Matching powers in a factorization for a sech-type well on the line

(a) A particle on the line has H = −d²/dx² + V with V = −(1/4) sech²x − (11/4) sech⁴x − (1/4) sech⁶x (ħ²/2m = 1). E₀ is its lowest energy. Choose the factorization so as to cancel as much of V as possible. Does it give E₀ exactly?
(b) As in (a), with V = −7 sech²x − (17/4) sech⁴x − (1/4) sech⁶x.

Bounds are rounded outwards (lower ones down, upper ones up). Gaps and percentages come from the rounded numbers as printed.

(a) The ground state has no node, so work among even states. Put y = sech²x ∈ (0, 1], so that y′ = −2y tanh x, tanh²x = 1 − y and V = −y/4 − 11y²/4 − y³/4.

For real W(x), integrating ‖ψ′ + Wψ‖² by parts gives H = A†A + U, with A = d/dx + W and U = V + W′ − W². As A†A ≥ 0, E₀ ≥ inf U, and a number lies under U if the difference can be written with no negative term. Take W = (b + ay) tanh x, and cancel the coefficients in U of
  y³: a² − 1/4 = 0, take a = 1/2
  y²: −a² + 2ab + 3a − 11/4 = b − 3/2 = 0, so b = 3/2

With W = (3/2 + y/2) tanh x,
  W′ = y/2 + 3y²/2 and W² = 9/4 − 3y/4 − 5y²/4 − y³/4
  U = y − 9/4
  U + 9/4 = y ≥ 0
so E₀ ≥ −9/4 = −2.25, though not with equality, as U isn't constant.

It pays to cancel less. For W = (11/8) tanh x,
  W′ = 11y/8 and W² = 121/64 − 121y/64
  U = −121/64 + 193y/64 − 11y²/4 − y³/4
  U + 121/64 = 193y/64 − 11y²/4 − y³/4 = y(1 − y)(3 + y/4) + y/64 ≥ 0
so E₀ ≥ −121/64 > −1.90.

Upper bound. The mean energy of any trial state is at least E₀. The state ψ = (sech x)^a has ⟨yⁿ⁺¹⟩/⟨yⁿ⟩ = 2(a + n)/(2a + 2n + 1), and kinetic energy a²/(2a + 1). So ⟨H⟩ = a²/(2a + 1) − a/(2(2a + 1)) − 11a(a + 1)/((2a + 1)(2a + 3)) − 2a(a + 1)(a + 2)/((2a + 1)(2a + 3)(2a + 5)), which has a minimum near a = 1.50, and a = 3/2 gives E₀ ≤ 9/16 − 3/16 − 55/32 − 35/256 = −379/256 < −1.48.

So −1.90 ≤ E₀ ≤ −1.48, a gap of 28% of the binding energy. Numerically (uncertified) E₀ ≈ −1.485. On the same scale the lower bounds −2.25 and −1.90 miss it by 52% and 28%, and the upper by 0.34%.

(b) Put y = sech²x ∈ (0, 1], so that y′ = −2y tanh x, tanh²x = 1 − y and V = −7y − 17y²/4 − y³/4.

Take W = (b + ay) tanh x, and cancel the coefficients in U of
  y³: a² − 1/4 = 0, take a = 1/2
  y²: −a² + 2ab + 3a − 17/4 = b − 3 = 0, so b = 3

With W = (3 + y/2) tanh x,
  W′ = 2y + 3y²/2 and W² = 9 − 6y − 11y²/4 − y³/4
  U = y − 9
  U + 9 = y ≥ 0
so E₀ ≥ −9, though not with equality, as U isn't constant.

It pays to cancel less. For W = (29/10) tanh x,
  W′ = 29y/10 and W² = 841/100 − 841y/100
  U = −841/100 + 431y/100 − 17y²/4 − y³/4
  U + 43/5 = 19/100 + 431y/100 − 17y²/4 − y³/4 = (1 − y)(19/100 + 9y/2 + y²/4) ≥ 0
so E₀ ≥ −43/5 = −8.6.

Upper bound. The state ψ = (sech x)^a has ⟨yⁿ⁺¹⟩/⟨yⁿ⟩ = 2(a + n)/(2a + 2n + 1), and kinetic energy a²/(2a + 1). So ⟨H⟩ = a²/(2a + 1) − 14a/(2a + 1) − 17a(a + 1)/((2a + 1)(2a + 3)) − 2a(a + 1)(a + 2)/((2a + 1)(2a + 3)(2a + 5)), which has a minimum near a = 3.21, and a = 10/3 gives E₀ ≤ 100/69 − 140/23 − 2210/667 − 832/4669 < −8.129.

So −8.600 ≤ E₀ ≤ −8.129, a gap of 14% of the zero-point energy (3.37). Numerically (uncertified) E₀ ≈ −8.1326. On the same scale the lower bounds −9.000 and −8.600 miss it by 26% and 14%, and the upper by 0.11%.